Frustrated array of π junctions at offset charge 1/2 on the triangular lattice: moment bootstrap

On the infinite triangular lattice, each site has a phase θ and an integer charge n = −i∂/∂θ. A site has 6 neighbours. With ν = n − 1/2 and θ_ij = θ_i − θ_j,
H = ½ Σ ν_i² + (1/8) Σ_⟨ij⟩ cos θ_ij.
Bound the ground-state energy per site, e.

Bounds and proved ranges are rounded outwards (lower ends down, upper ends up). Gaps come from the rounded bounds.

A first lower bound is an uncertainty relation. Let C + iS = −(1/8) Σ_j exp i(θ − θ_j) around a site, so that C² + S² ≤ 9/16. For A = ν − i(2/3)S, A†A ≥ 0 reads ν² ≥ (2/3)C − (4/9)S². A site's energy is at least ½ν² − ½C ≥ (2/9)C² − (1/6)C − 1/8, so e ≥ −5/32. Using instead ν² ≥ 1/4 and C ≤ 3/4 gives −1/4.

Trial states give the upper bounds 0.0688 from a mean-field product with ⟨n⟩ = 0.50 and |⟨exp iθ⟩| = 0.59; 0.0666 from a product of clusters of 3 sites.

The bootstrap works with the moments of a large periodic lattice's ground state, which stays a ground state when averaged over the space group, complex conjugation, the global phase and (θ, ν) → (−θ, −ν). Let 1 be a neighbour of site 0, with a prime for another such neighbour, and average over the choices. Products are Weyl-ordered. Then
e = ½⟨ν²⟩ + (3/8)⟨cos(θ₀ − θ₁)⟩.
Minimizing this under constraints that the ground state obeys gives a lower bound. For any operators O, the matrix ⟨O†O′⟩ is positive (positivity), and ⟨[H, O]⟩ = 0 (stationarity). As no O can lower the energy, the matrix G(O, O′) = ½⟨O†[H, O′] + O′†[H, O]⟩ is positive too (stability). For example,
⟨[H, ν₀ exp i(θ₀ − θ₁)]⟩ = 1/16 + (5/16)⟨cos(θ₁ − θ₁′)⟩ − ⟨ν₀ν₁ cos(θ₀ − θ₁)⟩ + ⟨ν₀² cos(θ₀ − θ₁)⟩ − (1/16)⟨cos(2θ₀ − 2θ₁)⟩ − (5/16)⟨cos(2θ₀ − θ₁ − θ₁′)⟩ = 0
G(ν, ν) = −(3/8)⟨cos(θ₀ − θ₁)⟩
G(exp(iθ), exp(iθ)) = 1/2
G(ν exp(iθ), ν exp(iθ)) = 1/8 + (3/2)⟨ν²⟩ − (3/8)⟨cos(θ₀ − θ₁)⟩
G(exp(iθ), ν exp(iθ)) = 1/4 + ⟨ν²⟩

The first rung is positivity for the operators 1, ν₀, and ν_j and exp ±iθ_0j for the 6 neighbours j of site 0. Later rungs add stationarity and stability, which grow with the moments in use, and these groups of operators (not counting any that the first rung has):
phases (19 operators): exp iθ within two steps
far (60 operators): ν and exp iθ_ij on bonds with an end within one step
two-step (54 operators): exp iθ_ik for two-step paths ijk that contain site 0
doubles (12 operators): exp 2iθ_ij on bonds at site 0
kicks (38 operators): exp iθ_i times 1, ν_i, ν_j or exp iθ_ij on the same bonds
currents (24 operators): ν_i exp ±iθ_ij there
integers: ⟨O†N(N − 1)O′⟩ is positive for phase factors O, as N = n₀ or n₀ + n_j is a whole number
Each dual certificate is checked in interval arithmetic. Its residual is controlled by a priori bounds from ⟨ν²⟩ ≤ 1.0, which holds because e is at most the energy of n = 0.

Each row keeps the earlier constraints. Where there was a choice, the first column shows the gap that each candidate would leave, and the best was taken. Gaps to 0.0666 are relative to the best trial state's gain over the state n = 0, which is 1/8 − 0.0666 = 0.0584.
gap if added | added | moments | largest matrix | e ≥ | gap | seconds (other candidates excluded)
– | first rung | 11 | 20 | −0.0617 | 220% | 0.01
phases 220%, far 216%, two-step 182%, doubles 220%, kicks 166%, currents 167%, integers 138%, stationarity 220%, stability 220% | integers | 64 | 20 | −0.0142 | 138% | 0.02
phases 138%, far 135%, two-step 103%, doubles 138%, kicks 77%, currents 85%, stationarity 138%, stability 138% | kicks | 76 | 38 | 0.0217 | 77% | 0.04
phases 63%, far 76%, two-step 76%, doubles 77%, currents 71%, stationarity 73%, stability 76% | phases | 89 | 50 | 0.0301 | 63% | 0.05
far 63%, two-step 63%, doubles 63%, currents 56%, stationarity 58%, stability 62% | currents | 92 | 50 | 0.0338 | 56% | 0.08
far 55%, two-step 53%, doubles 56%, stationarity 54%, stability 55% | two-step | 366 | 98 | 0.0357 | 53% | 0.3
far 51%, doubles 53%, stationarity 52%, stability 51% | stability | 533 | 98 | 0.0368 | 51% | 1
far 50%, doubles 50%, stationarity 49% | stationarity | 533 | 98 | 0.0379 | 49% | 1
far 47%, doubles 48% | far | 597 | 146 | 0.0390 | 47% | 2
– | doubles | 678 | 158 | 0.0394 | 47% | 2
The last rung has 49 stationarity equations. Its gap is 153% without integers, 57% without currents, 50% without two-step, 49% without stability, 49% without stationarity, 48% without far and still 47% without any one of doubles, kicks or phases.

Some optimal moments of the first and last rungs follow. They are uncertified, and quantities at an optimum use their unrounded values. Extremizing a moment on the last rung, with the energy held below the best trial state's, proves a range for it. A dash marks a first-rung moment that isn't in e.
moment | first rung | last rung | proved range
⟨ν²⟩ | 0.067 | 0.263 | 0.252 to 0.334
⟨cos(θ₀ − θ₁)⟩ | −0.25 | −0.25 | −0.27 to −0.15
⟨ν₀ν₁⟩ | – | −0.04 | −0.11 to 0.16
⟨cos(2θ₀ − 2θ₁)⟩ | – | −0.03 | −0.09 to 0.11
At the last optimum, G(exp(iθ), ν exp(iθ))² ≤ G(exp(iθ), exp(iθ)) G(ν exp(iθ), ν exp(iθ)) reads 0.513² ≤ 0.500 × 0.612. In all, 0.0394 ≤ e ≤ 0.0666.

With integers, kicks, phases, currents and two-step added, at other Josephson couplings:
factor | e ≥ | trial state's e | ⟨ν²⟩
1/4 | 0.1047 | 0.1124 | 0.249 to 0.276
1/2 | 0.083 | 0.099 | 0.249 to 0.309
2 | −0.069 | −0.010 | 0.24 to 0.51
4 | −0.297 | −0.212 | 0.25 to 0.74